Bounds on the size of Fe²⁴⁺ in its 2³P state

Fe²⁴⁺ has H = −½∇₁² − ½∇₂² − 26/r₁ − 26/r₂ + 1/r₁₂, in atomic units, in the continuum, with a fixed nucleus. ψ is its lowest ³P state of odd parity, 2³P. Enclose ⟨r₁ + r₂⟩ and ⟨r₁² + r₂²⟩, using Hylleraas trial functions φ: exponentials times polynomials in r₁, r₂ and r₁₂, integrated in interval arithmetic. Bounds are rounded outwards. Widths are taken from the printed bounds; other table entries, intermediate steps and diagnostics use unrounded values.

Temple's L and the floor β are rounded down. The table's values of τ are rounded up.

Dropping the repulsion lowers every level, so the second ³P level of Fe²⁴⁺ is above the bare 1s3p energy, β = −338(1 + 1/9) = −3380/9 ≈ −375.56. The 286-term function has the energy U = −416.704730080 and variance 8.61×10⁻⁵, so Temple gives L = U − 8.61×10⁻⁵/41.15 ≈ −416.70473218.

φ = z₂ exp(−26r₁ − 12.5r₂) − (1 ↔ 2) has E ≈ −416.687538, so by Eckart its angle to the 2³P state has tan θ ≤ τ = √((E − L)/(β − E)) = √(0.017194/41.132) ≈ 0.02045. Expanding ⟨ψ|A|φ⟩ about either state shows that their means differ by at most τ(Δ + Δ_ψ), with Δ and Δ_ψ the standard deviations of A in φ and ψ. For A ≥ 0, Cauchy–Schwarz also gives Weinhold's ⟨A⟩ ≥ (a − τΔ)²/(a(1 + τ²)). The gap limits Δ_ψ: Aψ holds the excitation energy ½⟨|∇A|²⟩, so Δ_ψ² ≤ ⟨|∇A|²⟩/(2(β − U)).

For A = r₁ + r₂, φ's direct term is 67/260 and its exchange term 0, so the mean is a ≈ 0.2577, with Δ = 0.09544. Here |∇A|² = 2, so Δ_ψ² ≤ 1/41.15, and ⟨A⟩ ≤ 0.2577 + 0.02045×(0.09544 + 0.1559) ≈ 0.2629. From below, ⟨A⟩ ≥ (0.2577 − 0.02045×0.09544)²/(0.2577×1.0004) > 0.2536.

For A = r₁² + r₂², φ's direct term is 4431/84500 and its exchange term 0, so the mean is a ≈ 0.05244, with Δ = 0.04501. Here |∇A|² = 4A, so Δ_ψ² ≤ 0.04860X for the unknown X = ⟨A⟩. Then X ≤ 0.05336 + 0.004507√X, and X ≤ 0.05441. From below, ⟨A⟩ ≥ (0.05244 − 0.02045×0.04501)²/(0.05244×1.0004) ≈ 0.05059.

Each row takes the same L, and all terms up to a total degree, with the exponents (26, 12.5) from degree 1 and (28.5, 15.5) from degree 6. The coefficients minimize E, but at degree 1 they are then rounded to two digits:
degree | terms | seconds | E − L | τ | ⟨r₁ + r₂⟩ in φ | in ψ | ⟨r₁² + r₂²⟩ in φ | in ψ
0 | 1 | 0.63 (mostly shared set-up) | 0.0172 | 0.0205 | 0.2577 | [0.2536, 0.2629] | 0.05244 | [0.0505, 0.0545]
1 | 4 | 0.13 | 0.00233 | 0.00753 | 0.2558 | [0.2543, 0.2577] | 0.05149 | [0.0508, 0.0522]
2 | 10 | 0.22 | 0.000396 | 0.00311 | 0.2560 | [0.2554, 0.2568] | 0.05167 | [0.05139, 0.05197]
3 | 20 | 0.28 | 7.23×10⁻⁵ | 0.00133 | 0.2560 | [0.25576, 0.25636] | 0.05165 | [0.05153, 0.05178]
4 | 35 | 0.57 | 1.72×10⁻⁵ | 0.000646 | 0.25602 | [0.25589, 0.25619] | 0.051652 | [0.05159, 0.05172]
6 | 84 | 2.6 | 2.39×10⁻⁶ | 0.000242 | 0.25602 | [0.25597, 0.25609] | 0.051652 | [0.051630, 0.051675]
8 | 165 | 7.7 | 2.13×10⁻⁶ | 0.000228 | 0.25602 | [0.25597, 0.25608] | 0.051652 | [0.051631, 0.051674]
10 | 286 | 23 | 2.09×10⁻⁶ | 0.000226 | 0.25602 | [0.255977, 0.256077] | 0.051652 | [0.051631, 0.051674]

The last intervals are 0.039% and 0.083% of their middles wide. From degree 6 on, most of E − L is Temple's own gap U − L, so that only a better L would help much. The largest function's spreads are 0.0949 and 0.0444, against the bounds on Δ_ψ of 0.156 and 0.0502. What follows uses the last row. Without the repulsion, ⟨r₁² + r₂²⟩ would be 33/676, so the repulsion multiplies it by [1.05765, 1.05854]. The standard deviation of r₁ lies in [0.09706, 0.09725].